Is there a complete gap above band 1 of a body-centred tetragonal lattice with space group I4/m?

An atom in the infinite continuum has H = −∇² + V with

V = −2 (cos x cos z + cos y cos z) + 1.5 [cos(2x + y) cos z + cos(x − 2y) cos z].

The coordinates are the phases bᵢ·r of the conventional cell's reciprocal basis, so ∇² = ∂x² + ∂y² + 0.75∂z², with energies in units of ħ²b₁²/2m. Reciprocal vectors G = (h, j, l) have integer entries with h + j + l even, and |G|² = h² + j² + 0.75l². Bound Δ = min E₂(k) − max E₁(k), over the whole Brillouin zone of the primitive cell.

Bounds are rounded outwards (lower ones down, upper ones up), and squared distances are rounded up. Percentages and bounds on Δ come from the printed numbers, unless marked “before rounding” or “by slope”.

Term by term V ≥ −(2×2 + 1.5×2) = −7, and subdividing the cell proves V ≥ v = −4.34. Treated as separate oscillators (uncertified), the wells give no gap above band 1, to the digits shown.

well at (in units of π) | per primitive cell | V | curvatures κ | quanta √(2κ) | lowest level
(0.16, 0.51, 0) | 4 | −4.34 | 3.25, 6.67, 8.28 | 2.55, 3.65, 4.07 | 0.80

Symmetry and time reversal leave 1/8 of the zone, a polyhedron with corners Γ = (0, 0, 0), (1/2, 1/2, 0), (1/2, −1/2, 0), (1/2, 1/2, 1/2), (1/2, −1/2, 1/2), (0, 0, 1), (7/8, 1/8, 0), (7/8, −1/8, 0), (1/8, 1/8, 1) and (1/8, −1/8, 1), where |k|² ≤ 25/32. Plane waves up to a cutoff give upper bounds. On the rest H(k) ≥ d(G) = (|G| − |k|max)² − 4.34. If every d exceeds 0.1, subtracting Σ V|G⟩⟨G|V/(d − 0.1) over them (Schur) gives a lower matrix, whose levels below 0.1 are lower bounds at every k. Where a coarse search puts the edges, the two matrices give:

G² up to | waves | least d | E₁ at (0, 0, 1) | E₂ at (1/2, 1/2, 0)
5 | 27 | (√5.75 − 0.884)² − 4.34 ≈ −2.0 | ≤ −0.736, no lower bound | ≤ 0.095, no lower bound
8 | 63 | (√9.75 − 0.884)² − 4.34 ≈ 0.7 | [−1.408, −0.896] | [−1.143, −0.318]
14 | 145 | (√15.75 − 0.884)² − 4.34 ≈ 5.2 | [−0.9583, −0.9538] | [−0.389, −0.373]
23.75 | 305 | (√25.75 − 0.884)² − 4.34 ≈ 13.2 | [−0.95609, −0.95585] | [−0.38154, −0.38086]

With 305 waves, the symmetry points and corners show that Δ ≤ −0.38 + 0.957 = 0.577:

k | levels for V = 0 | E₁ | E₂
Γ | 0, 7/4 (×8) | [−1.104, −1.103] | [−0.039, −0.038]
(1/2, 0, 1/2) | 7/16 (×2) | [−1.005, −1.003] | [−0.290, −0.288]
(1/2, 1/2, 0) | 1/2 (×2) | [−0.973, −0.971] | [−0.382, −0.380]
(1/2, 1/2, 1/2) | 11/16 (×4) | [−0.971, −0.970] | [−0.276, −0.275]
(0, 0, 1) | 3/4 (×2) | [−0.957, −0.955] | [−0.179, −0.177]
(7/8, 1/8, 0) | 25/32 (×4) | [−0.959, −0.958] | [−0.224, −0.222]

In between, use that H(k) − |k|² is affine in k. Cut the domain into seven cells and freeze the lowest state of each centre. Its energy is at least E₁ and convex in k, so the corners prove E₁ ≤ −0.674:

corners (worst 6 cells) | top Ritz value there
Γ, (1/2, 1/2, 1/2), (1/2, −1/2, 1/2), (1/8, −1/8, 1) | −0.857, −0.674, −0.719, −0.731
Γ, (1/2, 1/2, 1/2), (1/2, −1/2, 1/2), (7/8, −1/8, 0) | −0.847, −0.678, −0.720, −0.715
Γ, (0, 0, 1), (1/8, 1/8, 1), (1/8, −1/8, 1) | −0.690, −0.885, −0.868, −0.868
Γ, (1/2, 1/2, 1/2), (7/8, 1/8, 0), (7/8, −1/8, 0) | −0.759, −0.733, −0.819, −0.772
Γ, (1/2, −1/2, 0), (1/2, −1/2, 1/2), (7/8, −1/8, 0) | −0.808, −0.899, −0.799, −0.737
Γ, (1/2, 1/2, 0), (1/2, 1/2, 1/2), (7/8, 1/8, 0) | −0.808, −0.899, −0.799, −0.738

For E₂, cut the domain afresh, and in each cell add to the lower matrix a large multiple of the projector on the centre's lowest state. That has rank one, so the least eigenvalue μ is still at most E₂. For any point c, μ − |k − c|² is concave in k, so its least value at the corners bounds the whole cell. With rounded entries this gives E₂ ≥ −0.732:

corners (worst 6 cells) | μ there | c | squared distance to c | least difference
Γ, (1/2, 1/2, 1/2), (1/2, −1/2, 1/2), (1/8, −1/8, 1) | −0.102, −0.487, −0.471, −0.249 | (0.5, 0.01, 0.5) | 0.438, 0.241, 0.261, 0.347 | −0.732
Γ, (1/2, 1/2, 1/2), (1/2, −1/2, 1/2), (7/8, −1/8, 0) | −0.186, −0.467, −0.446, −0.388 | (0.52, 0.01, 0.48) | 0.444, 0.241, 0.261, 0.318 | −0.708
Γ, (1/2, 1/2, 1/2), (7/8, 1/8, 0), (7/8, −1/8, 0) | −0.270, −0.393, −0.320, −0.370 | (0.52, 0.14, 0.19) | 0.318, 0.203, 0.154, 0.224 | −0.596
Γ, (1/2, 1/2, 1/2), (1/8, 1/8, 1), (1/8, −1/8, 1) | −0.087, −0.446, −0.226, −0.266 | (0.33, 0.25, 0.63) | 0.470, 0.105, 0.161, 0.286 | −0.557
Γ, (1/2, 1/2, 0), (1/2, 1/2, 1/2), (7/8, 1/8, 0) | −0.243, −0.427, −0.341, −0.363 | (0.49, 0.2, 0.14) | 0.295, 0.105, 0.188, 0.169 | −0.538
Γ, (1/2, −1/2, 0), (1/2, −1/2, 1/2), (7/8, −1/8, 0) | −0.238, −0.428, −0.342, −0.360 | (0.49, −0.2, 0.14) | 0.295, 0.105, 0.188, 0.169 | −0.533

Conversely, E₁ ≥ −0.95609 at (0, 0, 1) and E₂ ≤ −0.38086 at (1/2, 1/2, 0), so Δ ≤ 0.57523. The slack is the distance to that, as a share of its size. Now bisect the worst cell repeatedly, each half keeping its parent's bound if that is better. Here the corner values and distances aren't rounded. For comparison, the last column uses only that √(E + 4.34) has slope at most 1 in k, with at least as many cells.

cells | max E₁ ≤ | min E₂ ≥ | Δ ≥ | slack | time | Δ ≥, by slope
7 + 7 | −0.674 | −0.729 | −0.055 | 110% | 0.4 s | −4.245
40 + 40 | −0.810 | −0.456 | 0.354 | 38% | 3.8 s | −2.444
200 + 200 | −0.920 | −0.383 | 0.537 | 6.6% | 19 s | −1.010
800 + 200 | −0.9534 | −0.3822 | 0.5712 | 0.70% | 31 s | −0.323

So 0.5712 ≤ Δ ≤ 0.57523, and the gap is complete. Before rounding, the cutoff's uncertainty in the two levels behind the upper bound makes up 23% of this interval. The cells that could still hold the edges are too spread out to locate them.

The same proof at other depths gives:

V scaled by | max E₁ | min E₂ | Δ
0.25 | [0.465, 0.491] | [0.434, 0.446] | [−0.057, −0.019]
0.5 | [0.034, 0.059] | [0.276, 0.280] | [0.217, 0.246]
0.75 | [−0.444, −0.413] | [0.000, 0.001] | [0.413, 0.445]
1 | [−0.95609, −0.9534] | [−0.3822, −0.38086] | [0.5712, 0.57523]

The gap opens between 0.25 and 0.5 times this depth.